Bounds on the spin states of ions of spin 1/2 and 1 joined by a ligand at 95°

The cluster has five orbitals and seven electrons, with model parameters in eV:
- ion A: orbital d₁ at ε = 2; U = 3
- ligand L: orbitals x and y at ε = −8; U = 4, J = 0.8
- ion B: orbitals d₁ and d₂ at ε = 0; U = 3, J = 0.5
Each atom has Σ εᵢnᵢ + U Σ nᵢ↑nᵢ↓, plus Kanamori's (U − 5J/2)nᵢnⱼ − 2J Sᵢ·Sⱼ + J(c†ᵢ↑c†ᵢ↓cⱼ↓cⱼ↑ + h.c.) for each pair of its orbitals. The hopping −t Σσ (c†ᵢσ cⱼσ + h.c.) has t = 0.88 for A(d₁)–L(x); t = −0.88 for B(d₁)–L(x); t = 0.81 for A(d₁)–L(y) and B(d₁)–L(y); t = −0.1 for A(d₁)–B(d₁).

E(S) is this finite model's lowest energy with total spin S, measured from −12.5 eV, the rounded minimum without hopping. Which spin is lowest, and how much of the Hilbert space does a proof need?

Bounds are rounded outwards (lower ones down, upper ones up, after a tiny safety margin that can shift even round values). Unless stated otherwise, differences and percentages come from the printed numbers.

Write n(s) for an atom with n electrons and spin s. The atomic multiplets used below are
- A: 0(0) at 0; 1(1/2) at 2; 2(0) at 7
- L: 2(1) at −14.4; 2(0) at −12.8 and −11.2; 3(1/2) at −16; 4(0) at −16
- B: 1(1/2) at 0; 2(1) at 1.5; 2(0) at 2.5; 3(1/2) at 6.5

Sort the states of spin S into classes by the multiplet on each atom. If a state's parts have lengths xₖ, then ⟨H⟩ ≥ Σ fₖxₖ² − 2Σ τₖₗxₖxₗ, where fₖ is class k's atomic energy and τₖₗ, for l < k, is the norm of the hopping between two classes. So this comparison matrix's lowest eigenvalue bounds E(S) from below. H also conserves the parity of the electron count in each of {A(d₁), L(x), L(y), B(d₁)} and B(d₂), so each parity sector can have its own matrix, and E(S) is at least the least of their bounds. Numerically a lowest state lies in (even, odd) for S = 1/2 and 3/2. There the matrix has 10 classes for S = 1/2 and four classes for S = 3/2.

class | A L B | f | τ to earlier rows, S = 1/2 | τ to earlier rows, S = 3/2 | x² at the bound, S = 1/2 | true weight
1 | 1(1/2) 4(0) 2(1) | 0 | – | – | 0.715 | 0.906
2 | 1(1/2) 4(0) 2(0) | 1 | – | no such state | 0.075 | <10⁻⁵
3 | 0(0) 4(0) 3(1/2) | 3 | 0.122 to 1, 0.0707 to 2 | no such state | 0.029 | 0.001
4 | 2(0) 4(0) 1(1/2) | 3.5 | 0.122 to 1, 0.0707 to 2 | no such state | 0.015 | 0.0007
5 | 1(1/2) 3(1/2) 3(1/2) | 5 | 1.20 to 1, 1.20 to 2, 1.69 to 3 | 1.20 to 1 | 0.099 | 0.046
6 | 2(0) 3(1/2) 2(1) | 5 | 1.20 to 1, 1.46 to 4, 0.100 to 5 | 1.20 to 1, 0.100 to 5 | 0.054 | 0.045
7 | 2(0) 3(1/2) 2(0) | 6 | 1.20 to 2, 0.846 to 4, 0.100 to 5 | no such state | 0.007 | 0.00004
8 | 2(0) 2(1) 3(1/2) | 11.6 | 1.20 to 5, 0.598 to 6, 1.04 to 7 | 1.20 to 5, 1.20 to 6 | 0.002 | 0.0004
9 | 2(0) 2(0) 3(1/2) | 13.2 | 1.20 to 5, 1.04 to 6, 0.598 to 7 | no such state | 0.002 | 0.001
10 | 2(0) 2(0) 3(1/2) | 14.8 | 1.20 to 5, 1.04 to 6, 0.598 to 7 | no such state | 0.002 | <10⁻⁵

With their entries unrounded, the matrices' lowest eigenvalues are at least −0.8141 and −0.5488. Next, keep all states below a cut in f. Alone they give an upper bound. Keeping their coupling to the rest, whose own block is replaced by floors from its comparison matrix, gives a lower bound. For S = 1/2 the cuts keep 1, 4, 18, 26 and 37 of 40 states. The last row is a verified diagonalization, and the others took 0.1 s in all.

method | E(1/2) | E(3/2)
classes by charge alone | ≥ −1.0247 | ≥ −0.5541
classes by multiplet | ≥ −0.9526 | ≥ −0.5541
classes by multiplet and parity | ≥ −0.8141 | ≥ −0.5488
cut at 1 eV | [−0.815, 0.001] | [−0.549, 0.001]
cut at 3 eV | [−0.815, 0.001] | [−0.549, 0.001]
cut at 6 eV | [−0.5452, −0.5238] | [−0.5402, −0.5193]
cut at 10 eV | [−0.5430, −0.5240] | [−0.5402, −0.5193]
cut at 16 eV | [−0.5430, −0.5429] | [−0.5402, −0.5401]
all states | [−0.54295, −0.54294] | [−0.54016, −0.54015]

For S = 1/2 the multiplet bound in the sector shown misses the last row's upper end by 0.27116 eV, or 50% of |E(1/2)|, which measures the gain from hopping. Making the true state's couplings between classes all negative accounts for 1% of the unrounded slack; that part is interference around loops of classes. The ground state is a doublet, and the quartet is 2.78 to 2.80 meV higher. Given its upper bound, the rows down to the cut at 6 eV already exclude the other spin shown.

With every hopping scaled, the bound by multiplet and parity and a numerical eigenvector give these brackets.

factor | E(1/2) | E(3/2) | width/|E(1/2)|
0.25 | [−0.0382, −0.0361] | [−0.03580, −0.03563] | 5.8%
0.5 | [−0.166, −0.142] | [−0.1422, −0.1409] | 17%
1.5 | [−2.028, −1.144] | [−1.168, −1.143] | 77%
2 | [−3.571, −1.890] | [−1.942, −1.896] | 89%